Ground-state bootstrap of a double well coupled to a harmonic mode

On the whole of ℝ², with ħ = 1, H = ½(p_x² + p_y²) + V and
  V = 0.25(x² − 2)² − 0.5x + 0.25(y − x/2)².
Bound the ground energy E₀ on both sides.

Bounds, including derived ones, are rounded outwards (lower ones down, upper ones up). Widths and growth factors come from the printed numbers, and keep two significant digits.

Expanded, V = 0.25x⁴ − 0.9375x² − 0.25xy + 0.25y² − 0.5x + 1. The partial derivatives of V are
  V_x = x³ − 1.875x − 0.25y − 0.5
  V_y = −0.25x + 0.5y
Stationarity, ⟨[H, O]⟩ = 0, gives
  O = xp_x: ⟨p_x²⟩ = ⟨x⁴⟩ − 1.875⟨x²⟩ − 0.25⟨xy⟩ − 0.5⟨x⟩
  O = yp_y: ⟨p_y²⟩ = −0.25⟨xy⟩ + 0.5⟨y²⟩
  O = p_x: ⟨x³⟩ − 1.875⟨x⟩ − 0.25⟨y⟩ − 0.5 = 0
  O = p_y: −0.25⟨x⟩ + 0.5⟨y⟩ = 0
So E₀ = ⟨ε⟩, with ε = 0.75x⁴ − 1.875x² − 0.5xy + 0.5y² − 0.75x + 1.

Every state has ⟨O†O⟩ ≥ 0, and the ground state also has ⟨O†[H, O]⟩ ≥ 0, as O cannot lower its energy. For O = ∂_x + W, with a polynomial W, these are ⟨P⟩ ≥ 0 and ⟨N⟩ ≥ 0, where
  P = xV_x + W² − W_x, N = ½V_xx − 2WV_x + 0.5|∇W|², and likewise in the other variables.

From below:
  O = ∂_x − 1 + 0.2x − 0.2y + 0.5x²: P₁ = 1.25x⁴ + 0.2x³ − 0.2x²y − 2.835x² − 0.33xy + 0.04y² − 1.9x + 0.4y + 0.8
  O = ∂_y − 0.4 − 0.3x + 0.6y + 0.2x²: P₂ = 0.04x⁴ − 0.12x³ + 0.24x²y − 0.07x² − 0.61xy + 0.86y² + 0.24x − 0.48y − 0.44
  ε − 0.5P₁ − 0.5P₂ = 0.105x⁴ − 0.04x³ − 0.02x²y − 0.4225x² − 0.03xy + 0.05y² + 0.08x + 0.04y + 0.82
This equals 0.36 + vᵀGv, where the positive pivots of G's Gaussian elimination show that it is a sum of squares:
  v = (y, x², x, 1), G = [0.05, −0.01, −0.015, 0.02; −0.01, 0.105, −0.02, −0.217; −0.015, −0.02, 0.0115, 0.04; 0.02, −0.217, 0.04, 0.46], pivots ≈ 0.050, 0.10, 0.0019, 0.010
Hence E₀ ≥ 0.36.

From above:
  O = ∂_x + 1.1 + 0.57x − 0.13y − 0.53x² + 0.03x³: P₃ = 0.0009x⁶ − 0.0318x⁵ + 1.3151x⁴ − 0.0078x³y − 0.5382x³ + 0.1378x²y − 2.8061x² − 0.3982xy + 0.0169y² + 1.814x − 0.286y + 0.64
  O = ∂_x + 1.4x − 0.1y + 0.02x³: N₄ = −0.04x⁶ − 2.7232x⁴ + 0.21x³y + 0.02x³ + 6.834x² + 0.325xy − 0.05y² + 1.4x − 0.1y + 0.0475
  O = ∂_y + 0.03 − 0.46x + 0.7y − 0.03x² + 0.07x³: P₅ = 0.0049x⁶ − 0.0042x⁵ − 0.0635x⁴ + 0.098x³y + 0.0318x³ − 0.042x²y + 0.2098x² − 0.894xy + 0.99y² − 0.0276x + 0.042y − 0.6991
  O = ∂_y − 0.09x + 0.7y: N₆ = −0.045x² + 0.44xy − 0.7y² + 0.49905
  −ε − 0.27P₃ − 0.4N₄ − 0.029P₅ − 0.91N₆ − 0.2V_x + 0.01V_y = 0.0156149x⁶ + 0.0087078x⁵ − 0.0139555x⁴ − 0.084736x³y − 0.0636082x³ − 0.035988x²y − 0.0660872x² + 0.10304xy + 0.123727y² + 0.0735204x + 0.171002y − 1.5256616
This equals −1.68 + vᵀGv:
  v = (x³, y, x², x, 1), G = [0.0156149, −0.042368, 0.0043539, −0.02, −0.027; −0.042368, 0.123727, −0.017994, 0.05152, 0.085501; 0.0043539, −0.017994, 0.0260445, −0.0048041, −0.048; −0.02, 0.05152, −0.0048041, 0.0299128, 0.0367602; −0.027, 0.085501, −0.048, 0.0367602, 0.1543384], pivots ≈ 0.016, 0.0088, 0.020, 0.0034, 0.036
Hence E₀ ≤ 1.68.

Give weight 1 to x and weight 2 to y and each momentum. Both conditions, for all O up to a total weight, and stationarity, for products of two such O, form a semidefinite program in the moments. Its least and greatest ⟨H⟩ bound E₀, and its duals are checked exactly. The width between the bounds is relative to the zero-point energy, E₀ − min V ≈ 1.37.

constraints | free moments | lower | upper | width | seconds
⟨V⟩ with position moments only | 8 | −0.7360 | none | — | 0.009
weight 2, without ⟨O†[H, O]⟩ ≥ 0 | 6 | 0.41 | none | — | 0.01
weight 2 (6 operators) | 7 | 0.41 | 1.50 | 0.80 | 0.02
weight 3 (10 operators) | 15 | 0.613 | 1.02 | 0.30 | 0.03
weight 4 (20 operators) | 24 | 0.6310764 | 0.63126 | 1.3×10⁻⁴ | 0.1
weight 5 (30 operators) | 42 | 0.63108096 | 0.63108169 | 5.3×10⁻⁷ | 0.3
weight 6 (50 operators) | 55 | 0.63108109 | 0.63108110 | 7.3×10⁻⁹ | 1

Trial states give E₀ ≤ 0.6380 (Hartree product) and E₀ ≤ 0.63108110 (44 oscillator states a variable). The bootstrap's upper bound passes the first at weight 4.

With constraints left out at weight 4, each bound's distance from the opposite end of the best interval, [0.63108109, 0.63108110], grows by the factor in brackets:

restriction | lower | upper
no product of two momenta | 0.631021 (×13) | 0.723 (×510)
⟨O†O⟩ only without momenta | 0.42 (×45000) | 1.10 (×2600)
⟨O†O⟩ only to weight 3 | 0.63088 (×43) | 0.705 (×410)
no O of weight 4 acts on x | 0.614 (×3600) | 1.00 (×2100)
no O of weight 4 acts on y | 0.63065 (×92) | 0.670 (×220)

The same constraints bound other means. The further columns are uncertified.

mean of | certified at weight 4 | a loose optimum at weight 2, without ⟨O†[H, O]⟩ ≥ 0 | Hartree product state
x | [1.2238, 1.2253] | 0.12 | 1.23
y | [0.61192, 0.61265] | 0.062 | 0.62
x² | [1.83582, 1.83660] | 2.02 | 1.85
y² | [1.10142, 1.10192] | 1.04 | 1.09
xy | [0.80716, 0.80796] | 0.76 | 0.76
x⁴ | [5.1253, 5.1290] | 4.22 | 5.15
p_x² | [0.8694, 0.8709] | 0.17 | 0.88

The covariance of x and y is in [0.0564, 0.0591], so they are correlated. The variance of x is at least 0.334, so the dipole sum rule makes its polarizability at least 4 × 0.334² ≥ 0.446. The harmonic approximation min V + ½Σω, with min V ≈ −0.736 and ω ≈ 0.70, 2.26, gives 0.744, which is provably too high.